22 + 4 + 2 unequal charges on the sphere S² with the logarithmic repulsion −ln r

28 classical particles lie on the unit sphere in ℝ³: 22 of kind A with charge q = 1, 4 of kind B with charge q = 4 and 2 of kind C with charge q = 10. A pair at chord distance r has the energy qq′ times −ln r. Enclose the lowest total energy E₀.

Bounds are rounded outwards (lower ones down, upper ones up). Unless stated otherwise, gaps come from the printed bounds.

With t = x·y = 1 − r²/2, two unit charges have f(t) = −½ ln(2 − 2t). The zonal polynomials of S² are P₁ = t, P₂ = (3t² − 1)/2, P₃ = (5t³ − 3t)/2, P₄ = (35t⁴ − 30t² + 3)/8, … By the addition theorem, Σ_ij z_i z_j P_k(t_ij) ≥ 0 for any weights z.

First take z = q. Then any h = Σ c_k P_k ≤ f with c₁, c₂, … ≥ 0 gives E₀ ≥ [3364c₀ − 286h(1)]/2, as Σq = 58 and Σq² = 286. That is the Delsarte–Yudin problem for M = 1682/143 ≈ 11.762 equal particles. If their low multipoles vanished, a particle's partners would have Σ t^j = M⟨t^j⟩ − 1, with the uniform average ⟨t^j⟩, that is −1, 2.9207, −1, 1.3524, −1, … The best h of degree m touches f at the nodes t of their Gauss or Radau rule, with weights w, and proves 143 Σ w f. The table uses the unrounded t and w.
m | t (w) | f(t) | lower bound
1 | −0.093 (10.76) | −0.3910 | −602
2 | −1 (2.6), 0.197 (8.16) | −0.6931, −0.2370 | −534.7
3 | −0.643 (5.01), 0.385 (5.76) | −0.5947, −0.1035 | −510.9
4 | −1 (0.96), −0.456 (4.86), 0.439 (4.95) | −0.6931, −0.5343, −0.05752 | −506.9

A single h touches f at the same t for all pairs, whatever their charges. Instead give pairs of the kinds a and b their own h_ab = c_ab + Σ G_k[a, b] P_k ≤ f. If the matrices G_k are positive semidefinite, each multipole term T_k = ½ Σ_ij q_i q_j G_k[a_i, a_j] P_k(t_ij) is nonnegative, and E is a constant plus Σ_pairs qq′(f − h_ab) + Σ T_k. A certificate of degree 3, checked in interval arithmetic, is
h_AA = −0.24636 + 0.6556 P₁ + 0.269 P₂ + 0.1306 P₃
h_AB = −0.24571 + 0.6313 P₁ + 0.2409 P₂ + 0.0923 P₃
h_AC = −0.258 + 0.5799 P₁ + 0.1818 P₂ + 0.0472 P₃
h_BB = −0.24964 + 0.6081 P₁ + 0.2158 P₂ + 0.0657 P₃
h_BC = −0.26594 + 0.5585 P₁ + 0.1628 P₂ + 0.0335 P₃
h_CC = −0.28593 + 0.513 P₁ + 0.1229 P₂ + 0.0172 P₃
The G_k pass an exact positivity test, with determinants 1.9×10⁻⁹, 5.5×10⁻¹⁰, 6.0×10⁻⁹. The constant is qq′c_ab for each pair, less ½q² Σ_k G_k[a, a] for each particle:
E₀ ≥ 231 × (−0.24636) + 352 × (−0.24571) + 440 × (−0.258) + 96 × (−0.24964) + 320 × (−0.26594) + 100 × (−0.28593) − 11 × 1.0552 − 32 × 0.8896 − 100 × 0.6531 = −499.96272.

Semidefinite programs give the best certificates. The middle columns are the dual optimum's nearest shell with at least 0.05 partners, as t (partners), and are uncertified.
degree | A around A | A around B | A around C | B around B | B around C | C around C | lower bound | seconds
1 | 0.053 (21) | 0 (22) | −0.125 (22) | −0.056 (3) | −0.188 (4) | −0.336 (1) | −598 | 0.1
2 | 0.396 (17.22) | 0.322 (17.42) | 0.135 (14.15) | 0.244 (1.65) | 0.038 (3.59) | −0.203 (1) | −528.1 | 0.2
3 | 0.633 (12.84) | 0.538 (9.33) | 0.255 (12.18) | 0.434 (2.11) | 0.142 (2.85) | −0.147 (0.68) | −499.91 | 0.2
6 | 0.822 (6.52) | 0.667 (5.79) | 0.411 (8.37) | 0.503 (1.43) | 0.209 (2.77) | −0.104 (0.33) | −484.95 | 0.4
9 | 0.869 (3.94) | 0.71 (5.82) | 0.455 (7.48) | 0.501 (1.26) | 0.207 (1.99) | −0.107 (0.68) | −482.893 | 0.7
15 | 0.878 (3.31) | 0.725 (5.43) | 0.471 (7.44) | 0.52 (1.1) | 0.225 (1.59) | −0.095 (0.53) | −482.5459 | 1.3
24 | 0.878 (3.31) | 0.725 (5.37) | 0.471 (7.5) | 0.52 (1.16) | 0.225 (1.56) | −0.095 (0.52) | −482.5455 | 2.9

The best of 800 numerical descents (point group D2) has its nearest pairs in these ranges (up to four in a row).
pairs | t (partners) | energy of all such pairs
A around A | 0.9 to 0.84 (3.27), 0.7 to 0.51 (3.27), 0.41 to 0.4 (0.36), 0.33 to 0.26 (1.82) | −47.9063
A around B | 0.75 to 0.7 (5), 0.43 to 0.34 (4), 0.03 to −0.01 (3), −0.12 to −0.13 (2) | −86.2719
A around C | 0.48 to 0.45 (8), 0.05 to −0.05 (6), −0.45 to −0.48 (8) | −133.0639
B around B | 0.52 (1), −0.63 (1), −0.89 (1) | −39.5217
B around C | 0.23 (2), −0.23 (2) | −106.3847
C around C | −1 (1) | −69.3147
So −482.5455 ≤ E₀ ≤ −482.4632. Relative to the correlation energy (the 185.2 saved over random positions), the gap is 13% with a single h of degree 4, and with matrices 62% at degree 1, 25% at 2, 9.4% at 3, 1.3% at 6, 0.23% at 9, 0.045% at 15 and 0.044% at 24.

From unrounded values, the last gap comes from f − h on AA pairs (29%), f − h on AB pairs (12%), T₈ (10%), T₁₀ (9%) and other terms, each no larger (40% in all). In the degree-24 certificate, the top eigenvectors of G₁, G₂, …, times the charges, weight a C 8.42, 5.72, 2.63, −0.003, −1.56, −1.8, −0.93, 0.47 times as much as an A, against the charge ratio 10.